Which orbitals give the best lower bound from a few operators: one C–Se π bond and one lone pair of selenoformaldehyde with the three bonds at C each 16° out of plane

Selenoformaldehyde (CH₂Se, SMILES C=[Se]), with the three bonds at C each 16° out of plane. Bond lengths in Å: C–Se 1.74. We keep 4 electrons in 3 localized RHF/def2-SVP orbitals, and freeze the other 38. Filled in the mean field: 1 = s(Se), 2 = π(C–Se). Empty: 3 = π*(C–Se).

Let a_p and b_p remove an up and a down electron from orbital p, and E_pq = a_p†a_q + b_p†b_q. Then H = Σ h_pq E_pq + ½ Σ (pq|rs) (E_pq E_rs − δ_qr E_ps) is defined by these rounded integrals, with h_pq = h_qp and (pq|rs) = (qp|rs) = (rs|pq). Any others are set to zero. That can drop small repulsion integrals, apart from their mean field, which we add to h. With that and the rounding, this H is only a model of the active space. Energies are in millihartree.
h11 = −1838, h22 = −1391, h33 = −1182, h12 = 28, h13 = 2, h23 = 125
(11|11) = 513, (11|22) = 326, (11|33) = 324, (22|22) = 380, (22|33) = 385, (33|33) = 422
(12|12) = 38, (13|13) = 45, (23|23) = 121
(11|12) = 3, (11|13) = −4, (11|23) = −94, (22|12) = −7, (22|13) = 3, (22|23) = 23, (33|12) = −3, (33|23) = 60
(12|13) = −40, (12|23) = 4, (13|23) = −3

E₀ is the lowest energy of this finite-basis H for 4 electrons with total spin 0. ⟨H⟩ is linear in the moments γ_pq = ⟨E_pq⟩ and Γ(pq|rs) = ⟨E_pq E_rs⟩ − δ_qr γ_ps, the spin-free one- and two-electron reduced density matrices (RDMs). As H is real, we can take the state to be real, with γ_pq = γ_qp and Γ(pq|rs) = Γ(rs|pq) = Γ(qp|sr). Minimizing ⟨H⟩ over all values of the moments that meet a chosen set of necessary conditions is a semidefinite program, and gives a lower bound (the variational 2-RDM method, or bootstrap).

Our operators are the excitations E_pq, the triplet excitations M_pq = √6 b_p†a_q, the singlet pairs S_pq = b_q a_p + b_p a_q, the triplet pairs T_pq = √6 a_q a_p, the hole pairs S† and T†, and c_p = √2 a_p and c†. The square roots only clear fractions. Averaging a state over all directions of its spin leaves γ and Γ unchanged, so we always do so, for trial states too. Then γ and Γ determine the averages of our operators' products. Normal ordering gives
⟨E_pq†E_rs⟩ = δ_pr γ_qs + Γ(qp|rs)
⟨M_pq†M_rs⟩ = 3δ_pr γ_qs − Γ(qp|rs) − 2Γ(qs|rp)
⟨S_pq†S_rs⟩ = Γ(pr|qs) + Γ(ps|qr)
⟨c_p†c_q⟩ = γ_pq
For holes, replace γ_pq by 2δ_pq − γ_pq, and add 2δ_pq w_rs + 2δ_rs w_pq − δ_ps w_rq − δ_rq w_ps to each Γ(pq|rs), where w = δ − γ.

The N-representability conditions that we impose are:
- Sum rules, two for the number of electrons and one for the total spin: R = Σ γ_pp − 4, R_pq = Σ_r Γ(pq|rr) − 3γ_pq and V_pq = Σ_r Γ(pr|rq) are zero.
- Box bounds: 0 ≤ γ_pp ≤ 2, 0 ≤ Γ(pp|qq) ≤ 4, and any other γ is within ±1 and Γ within ±2.
- ⟨A†A⟩ ≥ 0 for each single operator A above.
- The square O†O has ⟨O†O⟩ ≥ 0 for every real combination O of the operators in a chosen basis, so that their moment matrix ⟨A†B⟩ is positive semidefinite. It has a block for each type of operator, and the constant 1 counts as type E. Complete blocks give the P (S, T), Q (S†, T†) and G (E, M) conditions. With only two holes, Q alone would already be exact.

This H is small enough to diagonalize, so we do that first. To make a trial state, we take the main kets of the exact lowest state, and optimize and round their amplitudes. This trial state, which we don't normalize, gives an upper bound. In its kets, pq creates the singlet pair a_p†b_q† + a_q†b_p†, and pp creates a_p†b_p†.
ψ = 100|11 22⟩ − 26|11 33⟩ + 3|11 23⟩ − 3|22 33⟩
Its energy is U ≈ −4369.675, and its correlation energy, counted from its first ket, is 33. The orbitals hold 2.00, 1.87 and 0.13 electrons. By the gap we mean U minus the lower bound, and by a gain or loss a rise or fall of the lower bound. We also solve with complete blocks beforehand, and use that bound and E₀ to judge our progress and decide when to stop.

We start with an empty basis. The bound is then −5829.

A complete block is the same condition in any orbitals, but a few operators are not, and nor are the box bounds. We add up to 10 operators in these orbitals, and then start again in atom-centred orbitals that span the same space. To set that budget, we made a first run in each set of orbitals, not shown here. Each could go past 10 operators while its gap was still large, but had to stop once it had 22 or more. They added 12 and 6 respectively. We took the smallest number, but at least 10. At each step we look for single operators or small groups that would rule out the current minimizer, and shortlist them, mainly by cheap estimates that use ψ. We try each candidate by solving again, and keep the one that raises the bound most per operator. Those that we show or work through are picked afterwards: the winner, and a sample that favours large gains and violations. Choices are made before rounding, and ties or very near ties are broken arbitrarily. Gains, losses and computed bounds follow from the rounded gaps, so a very small gain or loss shows as zero. Moments, matrix entries, weights and other diagnostics are each rounded from unrounded values, so they can disagree in the last digits, or show as zero when small. Numbers are computed in floating point unless they are called proved. Proved bounds are rounded outwards, and the windows between them come from the printed numbers, as do percentages. By the minimizer we mean the optimal moments, taken near their analytic centre if they aren't unique.

The dual solution is a certificate: it writes ⟨H⟩ as the bound plus nonnegative terms, such as weighted squares. A term's slack is its value in ψ, so the slacks add up to the gap and show where the bound, or ψ, falls short. In a tight certificate, an operator's square can therefore have a large weight only if the operator nearly annihilates ψ. A certificate's split into squares isn't unique, so squares that we quote in different places can come from different splits. In tables, O combines the new operators, and perhaps some already in the basis, so that its square has a negative average at the minimizer.

Step 1. The gap is 1459. We try 22 candidates, and show 7.
The off-diagonal moments that lower the minimizer's energy most, relative to ψ, are Γ(11|23) = 2 (0.08 in ψ; coefficient −188 in ⟨H⟩, counting every term with this moment), Γ(23|33) = −2 (−0.01 in ψ; coefficient 120 in ⟨H⟩), Γ(23|23) = −2 (−0.49 in ψ; coefficient 121 in ⟨H⟩) and Γ(12|31) = 2 (−0.04 in ψ; coefficient −80 in ⟨H⟩).
add | O | ⟨O†O⟩ | in ψ | gain
E12, E13 | E12 − E13 | −4.0 | <0.01 | 628
E12, E13, E21 | E12 − E13 + E21 | −12 | 0.2 | 864
M11, M21, M32 | M11 − M21 + 0.7 M32 | −26 | 3.1 | 600
M11, M23 | M11 + M23 | −12 | 0.4 | 628
M12, M13 | M12 + M13 | −12 | <0.1 | 628
S12, S13 | S13 − 0.8 S12 | −5.1 | 1.3 | 420
S12†, S13† | S12† − S13† | −8.0 | 0 | 628
We keep E12 and E13. Since E12 puts an electron into the nearly full s(Se), it nearly annihilates ψ, and its square averages to only 0.0017 there. The new certificate has E12 in the square of E12 − 0.84 E13, with weight 187.

Step 2. The gap is 831. We try 22 candidates, and show 12.
Terms with most slack, taking at most one from each block: 121(2 + Γ(23|23)) has 183; 80(2 − Γ(12|13)) has 160; 74(2 + Γ(23|33)) has 147.
(a) The minimizer has Γ(12|13) = 2 (0.00 in ψ; coefficient −80 in ⟨H⟩), γ11 = 2, γ22 = 2, Γ(12|21) = −2 and Γ(13|31) = 0. For O = E12 − 0.6 E31,
⟨O†O⟩ = [γ22 + Γ(12|21)] + 0.36[γ11 + Γ(13|31)] − 1.2Γ(12|13) = 0.00 + 0.72 − 2.40 = −1.68, against 0.67 in ψ.
Adding E31 would constrain Γ(12|13) and Γ(13|13), whose box-bound terms have slack 160 + 87 = 247. It gains 239.
(b) The minimizer has Γ(13|13) = −2 (−0.06 in ψ; coefficient 45 in ⟨H⟩), Γ(23|23) = −2 (−0.49 in ψ; coefficient 121 in ⟨H⟩), Γ(12|12) = −2 (0.01 in ψ; coefficient 38 in ⟨H⟩), Γ(11|11) = 2, Γ(22|22) = 2 and Γ(33|33) = 0. For O = S33 + 0.7 S11 + 0.7 S22,
⟨O†O⟩ = 2Γ(33|33) + 0.98Γ(11|11) + 0.98Γ(22|22) + 2.8Γ(13|13) + 2.8Γ(23|23) + 1.96Γ(12|12) = 0.00 + 1.96 + 1.96 − 5.60 − 5.60 − 3.92 = −11.20, against 2.6 in ψ.
Adding S11, S22 and S33 would constrain Γ(23|23), Γ(13|13) and Γ(12|12), whose box-bound terms have slack 183 + 87 + 77 = 347. They gain 318.
Gains from other candidates: the constant → 35; E21 → 236; E23 → 26; E33 → 14; M13 and M21 → 160; M13, M21 and M23 → 190; M13 and M22 → 28; M23 and M32 → 210; S11† and S23† → 160; S22† and S33† → 210.
We keep E31, which moves an electron from s(Se) to π*(C–Se).

Step 3. The gap is 592. We try 22 candidates, and show 7.
Terms with most slack: 121(2 + Γ(23|23)) has 183; 74(2 + Γ(23|33)) has 147; 38(2 + Γ(12|12)) has 77.
(a) The minimizer has Γ(23|33) = −2 (−0.01 in ψ; coefficient 120 in ⟨H⟩), Γ(23|23) = −2 (−0.49 in ψ; coefficient 121 in ⟨H⟩), γ22 = 2, γ23 = −0.41, γ33 = 0.01, Γ(23|32) = −0.01 and Γ(33|33) = 0. For O = E33 + 0.9 E23 + 0.8 E32,
⟨O†O⟩ = [γ33 + Γ(33|33)] + 0.81[γ33 + Γ(23|32)] + 0.64[γ22 + Γ(23|32)] + 1.8Γ(23|33) + 1.6[γ23 + Γ(23|33)] + 1.44Γ(23|23) = 0.01 + 0.00 + 1.27 − 3.60 − 3.86 − 2.88 = −9.06, against 0.88 in ψ.
Adding E23, E32 and E33 would constrain Γ(23|23), Γ(23|33), γ12, Γ(12|32) and 3 more, whose box-bound terms have slack 183 + 147 + 32 + 16 + 29 = 407. They gain 420, and separately they gain 39, 25 and 15.
(b) The minimizer has Γ(12|23) = −2 (0.00 in ψ; coefficient 8 in ⟨H⟩), Γ(13|22) = −2 (0.00 in ψ; coefficient 6 in ⟨H⟩), Γ(11|33) = 0.01, Γ(13|31) = 0.01 and Γ(22|22) = 2. For O = M13 − M22,
⟨O†O⟩ = [3γ33 − 2Γ(11|33) − Γ(13|31)] + [3γ22 − 3Γ(22|22)] + 2[2Γ(12|23) + Γ(13|22)] = 0.00 + 0.00 − 12.00 = −12.00, against less than 0.1 in ψ.
Adding M13 and M22 would constrain Γ(13|22) and Γ(12|23), whose box-bound terms have slack 15 + 13 = 28. They gain 28. The new minimizer satisfies this square mainly by moving Γ(12|23) from −2 to 0.41.
Gains from other candidates: E11 → 75; E21 → 82; M22 and M23 → 131; M23 and M32 → 206; S22 and S33 → 183.
We keep E23, E32 and E33. To see why E23 and E32 go together, note that E23|11 33⟩ = E32|11 22⟩. These kets have amplitudes −26 and 100 in ψ, so they cancel in E23 + 0.26 E32. Its square averages to 0.0036 in ψ, against 0.13 for E23 alone. The new certificate has E32 in the square of E23 + 0.44 E32 − 0.21 E13 + 0.18 E12 + …, with weight 137, and its cross terms with E32 supply all of the coefficient 121 of Γ(23|23) in ⟨H⟩.

Step 4. The gap is 172.0. We try 22 candidates.
Terms with most slack: 38(2 + Γ(12|12)) has 77; 20(2 − Γ(12|22)) has 40.
As a check, we then solve for each operator not yet in block E, with these gains: the constant → 28.4; E11 → 52.7; E21 → 99.2; E22 → 67.4.
The best of these is also the best of our candidates. We keep E21, which moves an electron from s(Se) to π(C–Se). The new certificate has E21 in the square of E21 − 0.56 E13 + 0.46 E12 + 0.26 E31 + …, with weight 41, and its cross terms with E21 supply all of the coefficient 38 of Γ(12|12) in ⟨H⟩.

Step 5. The gap is 72.8. We try 22 candidates, and show 7.
add | O | ⟨O†O⟩ | in ψ | gain
E11 | E12 + 0.9 E21 + 0.7 E11 | −3.2 | 2.1 | 50.4
E11, E22 | E12 + 0.7 E11 − 0.7 E22 | −5.5 | 0.13 | 54.8
E22 | E12 + 0.9 E21 − 0.8 E22 | −3.8 | 2.5 | 50.3
M11, M12 | M11 − M12 | −12 | <0.1 | 39.4
M11, M12, M21 | M11 − 0.7 M12 − 0.7 M21 | −16 | 0.1 | 39.4
M11, M21 | M11 − M21 | −11 | 0.4 | 38.8
S11, S12, S22 | S12 + 0.6 S11 − 0.6 S22 | −5.2 | 4.6 | 22.0
We keep E11, which counts the electrons in s(Se).

If a square averages to −v at the minimizer, forcing it up to zero should raise the bound by about kv²/2, where k is its stiffness. A new operator often gains more than that, since it allows other squares too. One extra solve gives the stiffness of every square: 1/k = gᵀ(∇²Φ)⁻¹g, where g is the gradient of that average with respect to the independent moments, and Φ = −μ Σ log det is the interior-point solver's barrier, summed over the blocks and scalar inequalities, at the central path's point with μ = gap/200. These estimates can be a poor guide, so we leave them out at steps where box bounds account for much of the gap, and out of a step's table, or its set of worked examples, if that has an estimate far above the gap.

Step 6. The gap is 22.36. We try 22 candidates, and show 9.
add | lowest eigenvector of the enlarged matrix | eigenvalue −v | eigenvector's square in ψ | k | kv²/2 | gain
1 | 0.6 E12 + 0.4 E11 + 0.3 E21 − 0.6 + … | −0.14 | 0.030 | 350 | 3.4 | 4.35
E22 | 0.5 E12 − 0.5 E22 + 0.5 E11 + 0.4 E21 + … | −0.48 | 0.088 | 29 | 3.3 | 4.35
M11, M23 | 0.9 M23 + 0.4 M11 | −0.017 | 0.31 | 930 | 0.13 | 0.29
M12, M13 | 0.9 M13 + 0.4 M12 | −0.017 | 0.0050 | 1200 | 0.17 | 0.37
M13, M31 | M13 − 0.1 M31 | −0.091 | 0.053 | 170 | 0.70 | 0.73
M23, M32 | 0.9 M23 − 0.4 M32 | −0.83 | 0.065 | 31 | 11 | 12.56
S11, S33 | S33 + 0.1 S11 | −0.056 | 0.28 | 230 | 0.36 | 0.31
S22, S33 | 0.9 S33 + 0.3 S22 | −0.55 | 0.044 | 65 | 10 | 10.56
S22†, S33† | 0.9 S22† + 0.4 S33† | −0.56 | 0.046 | 74 | 12 | 13.18
We keep S22† and S33†. Note that S22†|11 33⟩ = S33†|11 22⟩. These kets have amplitudes −26 and 100 in ψ, so they cancel in S22† + 0.26 S33†. Its square averages to 0 in ψ, against 0.25 for S22† alone. The new certificate has S33† in the square of S22† + 0.27 S33†, with weight 31, and its cross terms with S33† supply 33 of the coefficient 121 of Γ(23|23) in ⟨H⟩.

With 10 operators added, the bound is −4378.86 and the gap is 9.18.

For a proof in whole numbers, we take the conditions that we chose, and leave out operators or split blocks wherever that loses little. We then search for whole numbers near their sum-of-squares certificate for 4⟨H⟩, by lattice reduction and simulated annealing, having found nothing good enough for 2⟨H⟩. Each Gram matrix Z below is given by its lower triangle. It is positive semidefinite, since in Gaussian elimination every pivot is positive, and so Σ Z_AB ⟨A†B⟩ ≥ 0.

E12: 925
E13: −594 668
E23: 0 −6 652
E32: −25 −1 180 52
E33: 4 3 116 32 24
E21: 76 −83 56 16 9 20
E31: −77 90 −11 −3 0 −12 13
E11: 40 −12 −16 −6 −2 0 −1 3
Pivots: 925, 287, 652, 0.80, 2.9, 3.9, 0.09, 0.08

S22†: 122
S33†: 31 8
Pivots: 122, 0.12

Single squares, with |O|² = O†O: 514|S11†|²
Sum rules: −3736 R + 532 R11 − 50 R12 + 24 R13 + 772 R22 − 708 R23 + 768 R33 − 537 V11 − 6 V12 − 30 V13 − 256 V22 + 892 V23 + 36 V33
Subtract the averages of all these from 4⟨H⟩. For example, these coefficients of 4⟨H⟩ split as follows:
γ23: 1000 = −1124 (E) + 2124 (sum rules)
Γ(11|23): −752 = −44 (E) − 708 (sum rules)
Γ(12|21): 152 = 945 (E) − 793 (sum rules)
Γ(12|31): −320 = −1212 (E) + 892 (sum rules)
Γ(13|31): 180 = 681 (E) − 501 (sum rules)
Γ(23|23): 484 = 360 (E) + 124 (S†)
The remainder is −17520 − γ22, which by the box bounds is at least −17522.
So E₀ ≥ −17522/4. The computed bound was −4378.86, so this shorter proof gives up 1.64.

With the trial state, we have proved −4380.50 ≤ E₀ ≤ −4369.67, a window of 10.83, or 33% of ψ's correlation energy. Our earlier diagonalization gave E₀ ≈ −4369.73, so the lower bound is off by 10.77 and the upper by 0.06.

Now take atom-centred orbitals. In terms of the first set of orbitals χ, they are:
1 = s(Se) ≈ χ1
2 = p(C) ≈ 0.67χ2 + 0.74χ3
3 = p(Se) ≈ 0.74χ2 − 0.67χ3
The integrals are rounded afresh, so E₀ may change a little:
h11 = −1838, h22 = −1151, h33 = −1422, h12 = 17, h13 = 21, h23 = −91
(11|11) = 513, (11|22) = 231, (11|33) = 418, (22|22) = 601, (22|33) = 270, (33|33) = 432
(12|12) = 2, (13|13) = 80, (23|23) = 6
(11|13) = 5, (11|23) = −9, (22|12) = −3, (22|23) = −12, (33|12) = −2, (33|13) = −10
(12|13) = −8, (13|23) = −2

As before, we first diagonalize H, solve with complete blocks, and make a trial state:
ψ = 20|11 23⟩ + 13|11 33⟩ + 11|11 22⟩ − |22 33⟩
Its energy is U ≈ −4369.690, and its correlation energy, counted from the determinant of its most occupied natural orbitals, is 33. The orbitals hold 2.00, 0.96 and 1.04 electrons.

With the same starting basis, the bound is −4836.

Step 1. The gap is 466. We try 22 candidates, and show 10.
Terms with most slack: 80(2 + Γ(13|13)) has 158; 24(2 + Γ(11|13)) has 48; 24(2 − Γ(22|23)) has 38.
Off the diagonal, the energy is lowered most by Γ(13|13) = −2 (−0.02 in ψ; coefficient 80 in ⟨H⟩), Γ(13|33) = 2 (0.00 in ψ; coefficient −20 in ⟨H⟩) and Γ(22|23) = 2 (0.40 in ψ; coefficient −24 in ⟨H⟩).
add | O | ⟨O†O⟩ | in ψ | gain
E13, E22, E23 | E13 + E22 − 0.9 E23 | −10 | 0.3 | 77
E13, E31 | E13 + 0.8 E31 | −2.6 | 0.58 | 155
M12, M31, M33 | M31 + 0.9 M12 + 0.9 M33 | −25 | 4.5 | 60
M13, M31 | M13 − 0.8 M31 | −7.7 | 1.7 | 155
M13, M32 | M13 + M32 | −12 | 0.7 | 8
M22, M32 | M32 + 0.8 M22 | −7.7 | 0.14 | 47
S11, S33 | S33 + 0.6 S11 | −3.4 | 2.0 | 124
S22, S23 | S22 − 0.8 S23 | −5.1 | 0.10 | 47
S11†, S22†, S33† | S11† + S22† + S33† | −24 | 1.9 | 176
S11†, S33† | S11† + S33† | −8.0 | 0.37 | 160
We keep S11† and S33†. The new certificate has S33† in the square of S33† + 0.94 S11†, with weight 21, and its cross terms with S33† supply all of the coefficient 80 of Γ(13|13) in ⟨H⟩.

Step 2. The gap is 306. We try 22 candidates, and show 8.
(a) The minimizer has Γ(22|23) = 2 (0.40 in ψ; coefficient −24 in ⟨H⟩), Γ(22|22) = 0, Γ(22|33) = 1 and Γ(23|32) = 1. For O = S22 − 0.8 S23,
⟨O†O⟩ = 2Γ(22|22) + 0.64[Γ(22|33) + Γ(23|32)] − 3.2Γ(22|23) = 0.00 + 1.28 − 6.40 = −5.12, against 0.10 in ψ.
Adding S22 and S23 would constrain Γ(22|23), whose box-bound term has slack 38. They gain 47.
(b) The minimizer has Γ(12|13) = 2 (0.04 in ψ; coefficient −16 in ⟨H⟩), γ11 = 2, γ22 = 1, γ33 = 1 and Γ(11|11) = 2. For O = S11† − 0.8 S23†,
⟨O†O⟩ = [4 − 4γ11 + 2Γ(11|11)] + 0.64[2 − γ22 − γ33 + Γ(22|33) + Γ(23|32)] − 3.2Γ(12|13) = 0.00 + 1.28 − 6.40 = −5.12, against 0.82 in ψ.
Adding S23† would constrain Γ(12|13) and γ23, whose box-bound terms have slack 31 + 16 = 47. It gains 78.
Gains from other candidates: E22, E23 and E31 → 65; M11 and M13 → 36; M11 and M31 → 47; S12† → 14; S13† → 56; S22† → 16.
We keep S23†, which puts a singlet pair into p(C) and p(Se). The new certificate has S23† in the square of S33† − 0.67 S11† + 0.1 S23†, with weight 62, and its cross terms with S23† supply all of the coefficient −16 of Γ(12|13) in ⟨H⟩.

Step 3. The gap is 227.5. We try 22 candidates, and show 9.
Terms with most slack: 24(2 + Γ(11|13)) has 48; 14(2 + Γ(13|22)) has 28; the square of S33† + 0.08 S23† with weight 74 has 23.
Off the diagonal, the energy is lowered most by Γ(13|33) = 2 (0.00 in ψ; coefficient −20 in ⟨H⟩), γ12 = −1 (0.00 in ψ; coefficient 34 in ⟨H⟩) and γ13 = −0.67 (0.00 in ψ; coefficient 42 in ⟨H⟩).
add | O | ⟨O†O⟩ | in ψ | gain
E11, E12 | E12 + 0.5 E11 | −2.0 | 1.0 | 19.6
E11, E13, E32 | E13 − 0.7 E32 + 0.6 E11 | −5.3 | 0.79 | 55.0
M11, M13 | M11 − M13 | −8.0 | 0.01 | 36.0
M11, M21, M31 | M11 − 0.7 M21 − 0.7 M31 | −17 | 0.4 | 59.9
M13, M32 | M13 + M32 | −12 | 0.7 | 8.0
M13, M32, M33 | M13 + 0.8 M32 + 0.5 M33 | −15 | 1.9 | 33.5
S13† | S13† − S33† | −11 | 0.4 | 58.0
S22† | S11† + S22† | −8.0 | 0.53 | 24.8
c1†, c2†, c3† | c1† − 0.8 c2† − 0.6 c3† | −2.4 | 0.17 | 49.7
We keep S13†, which puts a singlet pair into s(Se) and p(Se). Since S13† puts an electron into the nearly full s(Se), it nearly annihilates ψ, and its square averages to about 0 there. The new certificate has S13† in the square of S13† − 0.05 S33† + …, with weight 160, and its cross terms with S13† supply 32 of the coefficient 42 of γ13 in ⟨H⟩.

Step 4. The gap is 169.5. We try 22 candidates, and show 13.
Terms with most slack: the square of S33† − 0.1 S13† + 0.08 S23† with weight 74 has 23; 23(1 + γ12) has 23.
(a) The minimizer has Γ(23|23) = −2 (0.26 in ψ; coefficient 6 in ⟨H⟩), γ22 = 1.00, γ33 = 1.00, Γ(22|33) = 1.00 and Γ(23|32) = 1.00. For O = M23 − M32,
⟨O†O⟩ = [3γ33 − 2Γ(22|33) − Γ(23|32)] + [3γ22 − 2Γ(22|33) − Γ(23|32)] + 6Γ(23|23) = 0.00 + 0.00 − 12.00 = −12.00, against 3.2 in ψ.
Adding M23 and M32 would constrain Γ(23|23), whose box-bound term has slack 14. They gain 12.0.
(b) The minimizer has Γ(13|23) = 2 (0.00 in ψ; coefficient −4 in ⟨H⟩), γ11 = 2.00, Γ(11|22) = 2.01, Γ(12|21) = −1.00 and Γ(33|33) = 0.00. For O = S12† − S33†,
⟨O†O⟩ = [2 − γ11 − γ22 + Γ(11|22) + Γ(12|21)] + [4 − 4γ33 + 2Γ(33|33)] − 4Γ(13|23) = 0.01 + 0.00 − 8.00 = −7.99, against 0.44 in ψ.
Adding S12† would constrain γ12, γ23, Γ(12|23), Γ(11|12) and 3 more, whose box-bound terms have slack 23 + 22 + 22 + 12 + 21 = 100. It gains 45.3.
(c) The minimizer has γ12 = −1 (0.00 in ψ; coefficient 34 in ⟨H⟩), γ13 = −1 (0.00 in ψ; coefficient 42 in ⟨H⟩) and γ23 = 1. For O = c1† − 0.7 c2† − 0.7 c3†,
⟨O†O⟩ = [2 − γ11] + 0.49[2 − γ22] + 0.49[2 − γ33] + 1.4γ12 + 1.4γ13 − 0.98γ23 = 0.00 + 0.49 + 0.49 − 1.40 − 1.40 − 0.98 = −2.80, against 0.12 in ψ.
Adding c1†, c2† and c3† would constrain γ12, γ23 and γ13, whose box-bound terms have slack 23 + 22 + 10 = 55. They gain 56.0.
Gains from other candidates: E11 and E12 → 17.7; M12 and M21 → 4.0; M13 and M22 → 31.0; M13 and M32 → 8.0; M21 and M23 → 29.2; M23 and M33 → 73.3; S12, S22 and S33 → 25.6; S22 and S33 → 12.0; S23 and S33 → 72.9; S22† → 24.8.
We keep S12†, which puts a singlet pair into s(Se) and p(C).

Step 5. The gap is 124.2. We try 22 candidates, and show 11.
Terms with most slack: the square of S22† with weight 46 has 28; the square of S33† + 0.21 S12† − 0.15 S13† + 0.07 S23† with weight 73 has 24; 22(1 + γ12) has 22.
(a) The minimizer has Γ(12|12) = −2 (−0.02 in ψ; coefficient 2 in ⟨H⟩), γ11 = 2.00, γ22 = 1.00, Γ(11|11) = 2.00 and Γ(22|22) = 0.01. For O = S11† + S22†,
⟨O†O⟩ = [4 − 4γ11 + 2Γ(11|11)] + [4 − 4γ22 + 2Γ(22|22)] + 4Γ(12|12) = 0.00 + 0.02 − 8.00 = −7.98, against 0.53 in ψ.
Adding S22† would constrain γ12, Γ(23|23), γ23 and Γ(12|12), whose box-bound terms have slack 22 + 14 + 9 + 4 = 49. It gains 124.1.
(b) The minimizer has γ12 = −1 (0.00 in ψ; coefficient 34 in ⟨H⟩) and Γ(12|21) = −1.00. For O = E12 + 0.6,
⟨O†O⟩ = [γ22 + Γ(12|21)] + 0.36 + 1.2γ12 = 0.00 + 0.36 − 1.20 = −0.84, against 0.36 in ψ.
Adding the constant and E12 would constrain γ12, whose box-bound term has slack 22. They gain 27.0.
(c) The minimizer has Γ(23|23) = −2 (0.26 in ψ; coefficient 6 in ⟨H⟩), γ33 = 1.00, Γ(22|33) = 1.00 and Γ(23|32) = 0.99. For O = M23 − M32,
⟨O†O⟩ = [3γ33 − 2Γ(22|33) − Γ(23|32)] + [3γ22 − 2Γ(22|33) − Γ(23|32)] + 6Γ(23|23) = 0.01 + 0.01 − 12.00 = −11.98, against 3.2 in ψ.
Adding M23 and M32 would constrain Γ(23|23), whose box-bound term has slack 14. They gain 12.0.
Gains from other candidates: E12, E21 and E33 → 32.8; E12 and E33 → 28.8; E13 and E23 → 26.3; M11 and M21 → 28.1; M22 and M23 → 76.0; M23 and M33 → 76.1; S22 and S33 → 12.0; c1† and c2† → 28.1.
We keep S22†, which puts a singlet pair into p(C). Note that S22†|11 33⟩ = −S23†|11 23⟩. These kets have amplitudes 13 and 20 in ψ, so they cancel in S22† + 0.65 S23†. Its square averages to 0 in ψ, against 0.62 for S22† alone. The new certificate has S22† in the square of S22† + 0.66 S23† − 0.1 S12† + …, with weight 77, and its cross terms with S22† supply 30 of the coefficient 34 of γ12 in ⟨H⟩.

With 6 operators added, the bound is −4369.810 and the gap is 0.120. We stop here, because little is left to gain in this way.

For a proof in whole numbers, we take the conditions that we chose, and leave out operators or split blocks wherever that loses little. We then search for whole numbers near their sum-of-squares certificate for 40⟨H⟩, by lattice reduction and simulated annealing, having found nothing good enough for 10⟨H⟩ or 20⟨H⟩. Each Gram matrix Z below is given by its lower triangle. It is positive semidefinite, since in Gaussian elimination every pivot is positive, and so Σ Z_AB ⟨A†B⟩ ≥ 0.

S13†: 17636
S11†: −220 12867
S12†: 1920 −240 9456
S33†: −520 800 −40 4259
S22†: 0 20 −300 60 3069
S23†: −320 −160 −320 2260 2020 2518
Pivots: 17636, 12864, 9243, 4195, 3058, 1.6

Sum rules: −8317 R − 4707 R11 + 480 R12 + 640 R13 + 4491 R22 − 4560 R23 + 3791 R33 − 10767 V11 + 480 V12 + 640 V13 + 1391 V22 − 4480 V23 − 3669 V33
Subtract the averages of all these from 40⟨H⟩. For example, these coefficients of 40⟨H⟩ split as follows:
γ23: −7280 = −20960 (S†) + 13680 (sum rules)
Γ(11|23): −720 = 3840 (S†) − 4560 (sum rules)
Γ(12|21): 80 = 9456 (S†) − 9376 (sum rules)
Γ(12|31): −640 = 3840 (S†) − 4480 (sum rules)
Γ(13|31): 3200 = 17636 (S†) − 14436 (sum rules)
Γ(22|23): −960 = 8080 (S†) − 9040 (sum rules)
Γ(23|32): 240 = 2518 (S†) − 2278 (sum rules)
The remainder is −173268 − 764γ11, which by the box bounds is at least −174796.
So E₀ ≥ −174796/40. The computed bound was −4369.810, so this shorter proof gives up 0.090.

With the trial state, we have proved −4369.900 ≤ E₀ ≤ −4369.690, a window of 0.210, or 0.64% of ψ's correlation energy. Our earlier diagonalization gave E₀ ≈ −4369.810, so the lower bound is off by 0.090 and the upper by 0.120.

Each set of orbitals has its own trial state, and complete blocks would leave them gaps of 0.055 and 0.120. So to compare them, we give how far each gap is above that:
operators added, at most | localized orbitals | atom-centred orbitals
0 | 1459 | 466
2 | 831 | 306
4 | 592 | 169.4
6 | 171.9 | 0.000
8 | 22.30 | 0.000
10 | 9.12 | 0.000
The search in atom-centred orbitals stopped at 6 operators, so its column can't improve beyond that.